Boundary terms in a cluster bound for the Hubbard model on the star lattice at n = 1/3

Spin-½ electrons move on an infinite two-dimensional lattice with sites A, B, C, D, E and F in each cell. Each cell's bonds, with the far end's cell offset in brackets, are of two types:
  α (in triangles): A–B, A–C, B–C, D–E, D–F, E–F, with t = 1
  β (between triangles): A–D, E–B(1,0), F–C(0,1), with t = 1.5
Each site has three bonds.

  H = −Σ_bonds t T_ij + Σ_sites U d_i,

with T_ij = Σ_σ (c†_iσ c_jσ + h.c.), n_i = n_i↑ + n_i↓ and d_i = n_i↑ n_i↓. Here U = 4. There are n = 1/3 electrons per site, or 2 per cell, and e is the ground-state energy per site.

Take the cluster A00 B00 C00 D00 E00 F00, with sites numbered 1 to 6 in that order. Sites are named by position, so B10 is site B of cell (1,0). Which equalities between the means of equivalent operators raise its lower bound on e most, starting from equal weights?

Bounds are rounded outwards (lower ones down, upper ones up). Gaps and percentages come from the printed numbers.

Averaging a ground state over the lattice's symmetries keeps its energy and gives equivalent terms equal means. All sites are equivalent. So if a cluster operator h has the same total coefficient, for each type of term, as one cell of H − μ Σ n_i, then 6e − 2μ = ⟨h⟩, which is at least the lowest level λ of h over all sectors of particle number and Sᶻ. Each bound has its own best μ, and a cluster's means refer to a mixture of the lowest states of h with the right density. The cluster has the bonds α 12 13 23 45 46 56, β 14. Equal weights give
  h = −(T_12 + T_13 + T_23 + T_45 + T_46 + T_56) − 4.5 T_14 + 4(d_1 + d_2 + d_3 + d_4 + d_5 + d_6) − μ[(n_1 + n_2 + n_3 + n_4 + n_5 + n_6)],
and e ≥ −1.4511 at μ ≈ −1.16. The largest sector has 400 states. Some of the means that should agree are (uncertified)
  d_1 0.124, d_2 0.001;
  T_12 0.560, T_23 0.200;
  n_1 0.800, n_2 0.100.

Upper bounds come from trial states. Uncorrelated sites, filled at random so as to minimize just the on-site terms, have energy 0. A Hartree–Fock state with no appreciable local spins and about equal densities on all sites gives e ≤ −0.9259. Separate strips holding 8/9 of the bonds, in matrix-product states of bond dimension 50, give e ≤ −0.9138. A gap is the distance from a lower bound to −0.9259, relative to the energy 0.9259 gained over the uncorrelated sites.

If operators O₁ and O₂ are equivalent in the lattice, a multiple of O₁ − O₂ may be added to h, and the best one forces ⟨O₁⟩ = ⟨O₂⟩. Below, operators are averaged over the permutations generated by (5 6), (2 3) and (1 4)(2 5)(3 6). We write X_ij = Σ_σ (c†_iσ c_jσ + h.c.) n_i,−σ, Y_ij = Σ_σ (c†_iσ c_jσ + h.c.)(n_i,−σ − n_j,−σ)² and R_kij = c†_k↑ c†_k↓ (c_i↓ c_j↑ + c_j↓ c_i↑) + h.c. For the five types of operator whose means disagree most, among simple ones on up to three orbitals, imposing just the most violated relation gives
  n_1 − n_2, with mean 0.700: e ≥ −1.1041;
  T_12 − T_23, with mean 0.360: e ≥ −1.2413;
  Y_12 − Y_23, with mean 0.209: e ≥ −1.3000;
  X_12 − X_23, with mean 0.197: e ≥ −1.2727;
  d_1 − d_2, with mean 0.123: e ≥ −1.2306.
Each step below makes such trials and keeps the best, reoptimizing all coefficients. An arrow is a translation, and ~ another symmetry.
step | O₁ | O₂ | their sites | ⟨O₁⟩, ⟨O₂⟩ before | both after | lower bound | its rise as a share of the starting gap
1 | n_1 | n_2 | A00 ~ B00 | 0.800, 0.100 | 0.333 | −1.1041 | 66%
2 | X_12 | X_23 | A00 B00 ~ B00 C00 | 0.086, 0.037 | 0.074 | −1.0930 | 2.1%
3 | T_23 | T_12 | B00 C00 ~ A00 B00 | 0.653, 0.645 | 0.649 | −1.0927 | 0.1%
4 | R_123 | R_213 | A00 B00 C00 ~ B00 A00 C00 | 0.079, 0.075 | 0.076 | −1.0915 | 0.2%

Steps 2 and 4 bring in operators that h did not contain. Rounded to three decimals, the final certificate, at μ = −3.006, adds to h
  8.419(n_1 − n_2) + 1.431(X_12 − X_23) + 3.802(T_23 − T_12) + 2.625(R_123 − R_213).
With 0, 1, 2, … electrons the lowest levels are about 0.00, −0.537, −0.537, −0.537, −0.03, 2.30, 5.92, 10.59, 15.22, 21.86, 29.17, 43.90, 60.07. The proved minimum gives e ≥ [−0.5371 − 3.006 × 2]/6 ≥ −1.0916. A separate certificate, not shown, has less rounded coefficients, and its own minimum over all particle numbers gives −1.0915.

Optimizing the weights of H's terms imposes 3 relations and gives −1.0918. Whole families, with S_i the spin at i, P_ij = c†_i↑ c†_i↓ c_j↓ c_j↑ + h.c. and S_ij = ½ c†_i σ c_j + h.c. (σ being the Pauli matrices), add to that:
family | more relations | lower bound | share of that gap closed
+ n_k T_ij | 1 | −1.0914 | 0.2%
+ n_i n_j | 1 | −1.0915 | 0.2%
+ S_i·S_j | 1 | −1.0915 | 0.2%
+ X_ij | 2 | −1.0915 | 0.2%
+ R_kij | 1 | −1.0915 | 0.2%
+ Y_ij | 1 | −1.0915 | 0.2%
+ S_k·S_ij | 1 | −1.0915 | 0.2%
+ the families on up to two orbitals together | 9 | −1.0915 | 0.2%
+ the families on up to three orbitals together | 15 | −1.0914 | 0.2%
The single families' largest mismatches at the optimized weights are n_2 T_13 0.120 against n_1 T_23 0.118; n_2 n_3 0.061 against n_1 n_2 0.059; S_1·S_2 −0.044 against S_2·S_3 −0.046; X_23 0.078 against X_12 0.076; R_123 0.078 against R_213 0.076; Y_23 0.156 against Y_12 0.152; S_1·S_23 −0.088 against S_2·S_13 −0.090.
The families P_ij, n_i d_j, d_i d_j, d_k T_ij, n_k S_i·S_j and d_k S_i·S_j, with seven relations in all, gain next to nothing alone and have no row. The last row took 0.1 s from a warm start, and the four chosen relations reach 99.97% of its gain over their starting point.

The gap 0.1655 of the best bound splits among the terms of H by the difference of their uncertified means:
term | coefficient per site | mean in the bound | in the best trial state | part of the gap
d_i | 4 | 0.0125 | 0.0278 | 0.0612
T_ij on α bonds | −1 | 0.6507 | 0.6019 | 0.0488
T_ij on β bonds | −0.75 | 0.6540 | 0.5802 | 0.0554
These approximate parts add up to 0.1654.

Result: −1.0914 ≤ e ≤ −0.9259, a gap of 18%. The lower bound comes from adding the family n_k T_ij, by a separate certificate that is not shown.